The lowest [3,1]P° level of four electrons on a many-valley donor of charge 6: Temple's bound with correlated Gaussians

In an isotropic effective-mass model, four electrons with spin and valley labels are bound to a fixed charge Z = 6. In the continuum and in effective hartree, H = Σᵢ(pᵢ²/2 − 6/rᵢ) + Σᵢ<ⱼ 1/rᵢⱼ. The sector [3,1]P° has an orbital function of Young symmetry [3,1] (three electrons can share an orbital, but not four), L = 1 and odd parity, with multiplets at E₁ ≤ E₂ ≤ …. Enclose E₁.

Bounds and ranges are rounded outwards (lower ends down, upper ends up), with c, η and U − E₁ rounded up, and ρ − U and ρ − E₁ down. The tables' gaps and shares come from the printed numbers.

Without repulsion [3,1]P° begins with 1s³2p at −58.5; 1s³3p at −56. With hydrogenic orbitals of charge ζ, the repulsion in 1s³2p [3,1]P° is, in Slater integrals, 3F⁰(1s,1s) + 3F⁰(1s,2p) − G¹(1s,2p)/3 = (15/8 + 59/81 − 112/6561)ζ ≤ 2.5864ζ. So E₁ ≤ (13/8)(ζ² − 12ζ) + 2.5864ζ, or −44.010 at ζ = 5.20. Temple's inequality needs a proved ρ ≤ E₂ above the trial energy U, and −56 falls 12 short of this one. Bazley's inequality 1/r₁₂ ≥ P(P r₁₂ P)⁻¹P gives solvable Hamiltonians below H, where P projects on pairs from a set of hydrogenic and compact Slater-type orbitals. All omitted orbitals of each l are lowered to the first of them (marked ≥) and feel no repulsion, so the lowest state that uses one is infinitely degenerate, and caps every bound.
orbitals | states | cap (core + omitted orbitals) | E₁ ≥ | E₂ ≥
no repulsion | – | – | −58.5 | −56
1s, 2p–3p | 16 | [3]S + ≥4p at −46.853 | −46.978 | −46.853
1s, 2p–5p + 2 compact | 430 | [3]S + ≥6p at −44.949 | −45.704 | −44.987
1s, 2p–5p + 5 compact | 2028 | [3]S + ≥6p at −44.446 | −45.182 | −44.478
1s, 2p–5p + 9 compact | 7498 | [3]S + ≥6p at −44.273 | −44.987 | −44.300
1s, 2p–5p + 14 compact | 23394 | [3]S + ≥6p at −44.207 | −44.904 | −44.228
1s, 2p–6p + 14 compact | 29592 | [3]S + ≥7p at −44.075 | −44.903 | −44.228
We take ρ = −44.228.

Let ψ be a normalized sum of Gaussians exp(−Σ aᵢⱼ rᵢ·rⱼ) times one component of a vector u, with u linear in the rᵢ, projected on [3,1]P°. Put U = ⟨H⟩, R = (H − U)ψ and σ = ‖R‖. No spectrum lies between E₁ and ρ, so ⟨(H − E₁)(H − ρ)⟩ ≥ 0, which is Temple's E₁ ≥ U − σ²/(ρ − U). Gaussians lack cusps, so it can pay to discount R at high momenta. Inserting a weight 1/(H + c) > 0 replaces σ² by (ρ + c)⟨R,(H + c)⁻¹R⟩. Split H into kinetic and potential energy, T + V. In this sector H ≥ −44.903, so a dilation gives 0.89T + V ≥ −44.903/0.89. Hence H + c ≥ 0.11(T + 4) for c = 50.9 ≥ 0.11 × 4 + 44.903/0.89. As (ρ + c)/0.11 ≤ 60.7, the weighted bound is E₁ ≥ U − 60.7η/(ρ − U), for any η ≥ ⟨R,(T + 4)⁻¹R⟩. In ball arithmetic, with gaps relative to a binding energy of about 1.17:
Gaussians | U | ρ − U | σ² | Temple | η | weighted | its gap | seconds
1 | −41.11 | not positive | 971 | no bound | 3.44 | no bound | – | 0.2
8 | −44.604 | 0.376 | 308 | −864 | 0.0903 | −59.2 | 1200% | 1.5
30 | −44.710 | 0.482 | 130 | −315 | 0.0102 | −46.00 | 110% | 5.5
80 | −44.72020 | 0.492 | 39.0 | −124.0 | 8.41×10⁻⁴ | −44.824 | 8.9% | 19
200 | −44.721016 | 0.493 | 13.0 | −71.1 | 6.91×10⁻⁵ | −44.72953 | 0.73% | 91
450 | −44.7210746 | 0.493 | 4.16 | −53.16 | 6.83×10⁻⁶ | −44.721916 | 0.072% | 540

To get η, use 1/(T + 4) ≤ 2.61 Σ t·exp(−tT) over t = 0.1, 0.01, …. For three of the bases, here is ⟨R,exp(−tT)R⟩ with its rounded share of the sum. At all smaller t it's replaced by σ².
t | eight Gaussians | 80 Gaussians | 450 Gaussians
0.1 | 0.0360 (10%) | 1.31×10⁻⁴ (4.1%) | 8.84×10⁻⁷ (3.4%)
0.01 | 1.14 (33%) | 0.00832 (26%) | 6.50×10⁻⁵ (25%)
0.001 | 12.1 (35%) | 0.121 (38%) | 9.30×10⁻⁴ (36%)
10⁻⁴ | 54.1 (16%) | 0.652 (20%) | 0.00527 (20%)
10⁻⁵ | 174 (5.0%) | 2.59 (8.0%) | 0.0230 (8.8%)
10⁻⁶ | – | 9.18 (2.9%) | 0.0997 (3.8%)
10⁻⁷ | – | – | 0.421 (1.6%)
the rest | 308 (0.99%) | 39.0 (1.3%) | 4.16 (1.8%)

The last bound loses 60.7 × 6.83×10⁻⁶/0.493 = 8.41×10⁻⁴, where Temple's loses 4.16/0.493 = 8.44. Down the ladder the residual's effective kinetic energy σ²/η runs 280, 3400, 13000, 46000, 190000, 610000, against ⟨T⟩ ≈ 44.7. The earlier U lie 1.0, 1.3, 1.1, 1.0 and 0.85 times their η above the last U, whereas the bound has to allow for an error of 123η. The weighted bound first beats the comparison's −44.903 at 80 Gaussians. With ρ = −56, −46.853 or −44.987 there would be no bound. Choosing the share of T and c afresh, the last gap would be 0.14% with ρ = −44.478, 0.083% with ρ = −44.300 and 0.055% if ρ reached −44.065, a separate upper bound on E₂.

Thus −44.721916 ≤ E₁ ≤ −44.7210746, with the lower bound from the weighted column at 450 Gaussians. The [3,1]P° continuum starts at the lowest [3]S level of three electrons, which a separate calculation puts in [−43.55163, −43.55161]. So E₁ is bound by 1.16944 to 1.17031. By Eckart, at most (U − E₁)/(ρ − E₁) ≤ 8.42×10⁻⁴/0.493 ≤ 0.0018 of ψ's weight is in other levels. Uncertified, ψ has ⟨rᵢ⟩ = 0.6107, ⟨rᵢⱼ⟩ = 1.022, ⟨1/rᵢ⟩ = 4.2258 and ⟨1/rᵢⱼ⟩ = 1.996, so ⟨V⟩ = −24 × 4.2258 + 6 × 1.996 ≈ −89.44.

The same method at other charges:
Z | ρ without repulsion | ρ with Bazley's | Gaussians | U | η | weighted
4 | −24.8889 | −17.5093 | 450 | −17.4284311 | 4.91×10⁻⁶ | no bound
10 | −155.56 | −135.18 | 450 | −138.353710 | 1.12×10⁻⁵ | −138.354516
18 | −504 | −466.43 | 450 | −481.651193 | 2.80×10⁻⁵ | −481.65252